Magnetization steps of spins 1 on a tube of 5 stacked squares

All 20 sites have spin s = 1. H = Σ J Sᵢ·Sⱼ over 36 bonds:
J = 4 on 1–2, 1–4, 2–3, 3–4, 5–6, 5–8, 6–7, 7–8, 9–10, 9–12, 10–11, 11–12, 13–14, 13–16, 14–15, 15–16, 17–18, 17–20, 18–19, 19–20
J = 3 on 1–5, 2–6, 3–7, 4–8, 5–9, 6–10, 7–11, 8–12, 9–13, 10–14, 11–15, 12–16, 13–17, 14–18, 15–19, 16–20
Bound the lowest energy E(S) of each total spin. With M the total Sᶻ, which M are provably the ground state's in H − hM?

Bounds on E(S) are rounded outwards (lower ones down, upper ones up), and the largest ε is rounded up. Gaps, steps and percentages come from the printed numbers.

The polarized state has E(20) = 20×4 + 16×3 = 128. A magnon Σ uᵢS⁻ᵢ lowers this by ε if εuᵢ = Σⱼ J sⱼ(uᵢ − uⱼ). Here Σⱼ J sⱼ is 11 on {1,2,3,4,17,18,19,20} and 14 on {5…16}, which leads to ε(ε − 8)²(ε − 16)(ε² − 9ε + 9)(ε² − 15ε + 45)(ε² − 25ε + 145)²(ε² − 31ε + 229)²(ε² − 41ε + 409)(ε² − 47ε + 541) = 0. The largest ε is the top root of ε² − 47ε + 541, just under 26.8542. With each spin split into 2s spins 1/2, magnons are bosons whose hard cores and SᶻSᶻ repulsion (J > 0) only raise the energy, so E(20 − k) ≥ 128 − 26.8542k, and ε is the saturation field.

For S = 1, split H − M into solvable pieces and their symmetry images, whose minima add up to a lower bound. S(A) sums the spins on the sites A, and a ⊗ b → c gives the sizes of two spins and of their sum. M′ is a piece's own M:
  1.5 S₁·S(2,4,5) is least at 1 ⊗ 3 → 2: 1.5×(−4) = −6 [8 images]
  1.5 S₅·S(1,6,8,9) is least at 1 ⊗ 4 → 3: 1.5×(−5) = −7.5 [8 images]
  1.5 S₉·S(5,10,12,13) is least at 1 ⊗ 4 → 3: 1.5×(−5) = −7.5; likewise S₁₀·S(6,9,11,14), S₁₁·S(7,10,12,15) and S₁₂·S(8,9,11,16)
  S(1,3)·S(2,4) − M′ is least at 2 ⊗ 2 → 0: −6 − 1×0 = −6; likewise S(17,19)·S(18,20)
  S(5,7)·S(6,8) − M′ is least at 2 ⊗ 2 → 0: −6 − 1×0 = −6; likewise S(13,15)·S(14,16)
  S(9,11)·S(10,12) − M′ is least at 2 ⊗ 2 → 0: −6 − 1×0 = −6
Bonds in several pieces get their full J: 2×1.5 + 1 = 4 on 1–2, 5–6, 9–10; 2×1.5 = 3 on 1–5, 5–9 (and bonds equivalent by symmetry). The pieces' fields total 1 on every site. The sum is −8×6 − 8×7.5 − 4×7.5 − 2×6 − 2×6 − 6 = −168, so at M = S, E(S) ≥ −168 + S.

A moment bound minimizes ⟨H⟩ requiring only ⟨O†O⟩ ≥ 0 for spin polynomials O of a given degree, and that S² acts as S(S+1) in the moments used. From degree 2 it also uses two facts about a sector's lowest state: ⟨[H, Sᵢ·Sⱼ×Sₖ]⟩ = 0, and ⟨[O, [H, O]]⟩ ≥ 0 for O = Σ c Sᵢ·Sⱼ. At S = 1 the sizes are 24 (<0.1 s) and 1412 (8 s) moments. Certified bounds on E(S), with the pieces retuned for each S:
S | multiplets | magnons ≥ | pieces ≥ | degree 1 ≥ | degree 2 ≥ | trial ≤
19 | 19 | 101.14 | 100.00 | −16.15 | 100.28 | 101.15
18 | 190 | 74.29 | 72.00 | −40.26 | 74.33 | 75.79
17 | 1310 | 47.43 | 44.00 | −63.07 | 49.97 | 51.87
16 | 6935 | 20.58 | 21.66 | −84.58 | 27.09 | 29.35
15 | 29,849 | −6.28 | −0.67 | −104.80 | 5.61 | 8.12
14 | 108,186 | −33.13 | −23.00 | −123.74 | −14.52 | −11.85
13 | 338,010 | −59.98 | −44.00 | −141.41 | −33.30 | −30.57
12 | 925,395 | −86.84 | −63.00 | −157.80 | −50.77 | −48.03
11 | 2,246,465 | −113.69 | −81.10 | −172.93 | −66.93 | −64.23
10 | 4,877,300 | −140.55 | −97.00 | −186.79 | −81.78 | −79.15
9 | 9,528,500 | −167.40 | −111.00 | −199.38 | −95.32 | −92.80
8 | 1.7×10⁷ | −194.26 | −124.50 | −210.71 | −107.56 | −105.17
7 | 2.7×10⁷ | −221.11 | −138.00 | −220.78 | −118.47 | −116.24
6 | 3.9×10⁷ | −247.96 | −149.15 | −229.59 | −128.07 | −126.01
5 | 5.1×10⁷ | −274.82 | −160.00 | −237.14 | −136.34 | −134.47
4 | 5.9×10⁷ | −301.67 | −164.00 | −243.43 | −143.28 | −141.60
3 | 6.1×10⁷ | −328.53 | −165.00 | −248.46 | −148.86 | −147.38
2 | 5.4×10⁷ | −355.38 | −166.00 | −252.23 | −153.06 | −151.80
1 | 3.7×10⁷ | −382.23 | −167.00 | −254.75 | −155.83 | −154.81
0 | 1.3×10⁷ | −409.09 | −168.00 | −256.01 | −157.17 | −156.35

Relative to the spectrum's width, about 128 + 156.35 = 284.35, the worst gaps to the trial energies are 89% for magnons (at S = 0), 9.0% for pieces (at S = 5), 41% for degree 1 (at S = 19) and 0.96% for degree 2 (at S = 12).

M = S is lowest wherever its trial energy − hS is below the lower bound − hS′ of every other spin S′. That proves these steps below saturation:
  M = 0 between h = 0 and −155.83 + 156.35 = 0.52
  M = 19 between h = 101.15 − 74.33 = 26.82 and 128 − 101.15 = 26.85
The widest of these, at M = 0, spans 1.9% of the saturation field. The table leaves M = 1, 2, 3, 4, 5, 6, 7, 8, 9, 10, 11, 12, 13, 14, 15, 16, 17 and 18 undecided. The graph is bipartite, so Lieb–Mattis gives S = 0 at h = 0 without any numerics.